An infinite flat honeycomb sheet of MgSe, with a cell of 7.9 bohr and model ions

The sheet has two axes of 7.9 bohr at 120°, and each cell holds Mg at (1/3, 2/3, 0) and Se at (2/3, 1/3, 0), given as two fractions of those axes and a height z in bohr. The atoms are clamped model ions, with Z = 2, r_c = 1.3 for Mg, and Z = 6, r_c = 0.85 for Se. They repel as point charges, and attract an electron by −Z[erf(2r/r_c + 2) + erf(2r/r_c − 2)]/2r. Electrons, N = 8 per cell, move in all of three-dimensional space with kinetic energy p²/2 and repulsion 1/r (atomic units). Bound the ground-state energy per cell, e, in the limit of large periodic supercells.

Bounds are rounded outwards (lower ones down, upper ones up). Gaps and percentages come from the printed numbers.

From below. Replace the repulsion by erf(r/s)/r with s = 1.6, which is smaller and has a positive Fourier transform. Its energy then lies above its tangent at any reference charge (Onsager). Neutralize each ion by Gaussian clouds ∝ exp(−r²/w²), with the charges Mg 2 (w = 2.9); Se 6 (w = 1.7). The electrons become independent, and a cloud of charge q adds q erf(r/√(w² + s²))/r to its ion's potential, which makes it short-ranged:

r | 0.5 | 1 | 2 | 3 | 4
Mg | 0.51 | 0.15 | −0.33 | −0.13 | −0.044
Se | 1.4 | −1.4 | −0.68 | −0.14 | −0.023

The constants per cell are −N/(s√π) = −2.821 for the electrons' self-energy, −7.546 for the clouds', and 0.676 from the leftover repulsions Σqq′ erfc(d/√(w² + w′² + s²))/d between sites at distance d. They come from these pairs, at unrounded d:

pair | d | number per cell | energy
Mg–Se | 4.561 | 3 | 0.656
Mg–Mg | 7.900 | 3 | 0.017
Se–Se | 7.900 | 3 | 0.001
Mg–Se | 9.122 | 3 | 0.002
others | – | – | 4×10⁻⁵

Neumann walls can only lower the levels, so cut space at a centred slab of thickness 10. Outside it the potential exceeds −0.017, so nothing there lies below the Fermi level, −0.176. Each screened ion's potential is negative from the walls on, so adding its mirror images lowers the potential inside and makes it periodic. Those bands are certified with 1668 cosine and plane waves, where a Schur complement for the others costs 0.0034, and on 81 k-points, where concavity in k costs 0.014. With both allowances they sum to at least −2.610, and the occupied ones, with all but the farthest waves' part of that complement, are:

band | parity | near k = 0 | sampled range | electrons | energy
1 | even in z | −0.646 | −0.646 to −0.636 | 2 | −1.280
2 | even in z | −0.201 | −0.271 to −0.201 | 2 | −0.506
3 | even in z | −0.201 | −0.247 to −0.201 | 2 | −0.439
4 | odd in z | −0.201 | −0.201 to −0.176 | 2 | −0.370
The energies total −2.595. Concavity, the farthest waves and rounding take off another 0.015.

From above. Take Bloch orbitals that vanish on the walls (1529 waves, periodic parts frozen around each of 25 k-points). Confining the electric field to the slab can only raise its energy (Thomson), which bounds the electrostatics by an Ewald sum over mirror images, whose cores only repel. The freezing damps exchange at separation r by no more than a factor 1 − (r/18)², and what lies beyond is negative and dropped.

trial state | kinetic | ions and Hartree ≤ | exchange ≤ | e ≤ | time
unpolarized | 3.551 | −11.333 | −2.270 | −10.05 | 8 s

The lower bound depends on the clouds as follows, each with its own s. The sums list the three constants in the order above, and gaps are relative to the trial state's exchange energy.

clouds | s | constants + bands | e ≥ | gap to −10.05, over 2.270 | time
points (w = 0) | 2.3 | −1.962 − 9.812 + 0.040 − 1.797 | −13.54 | 154% | 4 s
Mg 2 (w = 2.9); Se 6 (w = 1.7) | 1.6 | −2.821 − 7.546 + 0.676 − 2.610 | −12.31 | 100% | 4 s

At fixed clouds, s trades two losses, measured here in the best trial state: the dropped repulsion erfc(r/s)/r, mirror images included, and the energy of the density's fluctuations about its mean.

s | dropped repulsion | fluctuations | constants + bands | e ≥
0.72 | 0.199 | 4.17 | −6.269 − 8.635 + 0.490 − 0.601 | −15.02
1.1 | 0.466 | 2.18 | −4.103 − 8.214 + 0.553 − 1.097 | −12.87
1.6 | 0.967 | 1.14 | −2.821 − 7.546 + 0.676 − 2.610 | −12.31
2 | 1.46 | 0.744 | −2.257 − 6.989 + 0.813 − 4.130 | −12.57
2.4 | 2.00 | 0.517 | −1.881 − 6.454 + 0.984 − 5.735 | −13.09

The walls can also be moved in. The spreads are the electrons' uncertified rms z.

slab | potential outside ≥ | e ≥ (Neumann) | spread | e ≤ (Dirichlet) | spread
6 | −0.28 | −12.72 | some at the floor | −9.62 | 1.12
8 | −0.069 | −12.35 | 1.36 | −9.98 | 1.29
10 | −0.017 | −12.31 | 1.34 | −10.05 | 1.37

So −12.31 ≤ e ≤ −10.05, a gap of 0.283 per electron. Per cell it is 100% of the trial exchange energy and 22% of the upper bound's size. Narrowing the slab to 6 costs 0.41 below and 0.43 above, and there the proved floor outside, which is not sharp, limits the Fermi level. At s = 1.6 the two losses make up 42.8% and 50.4% of the gap, and the band sum's allowances 0.8%, which leaves 6.0% for the rest.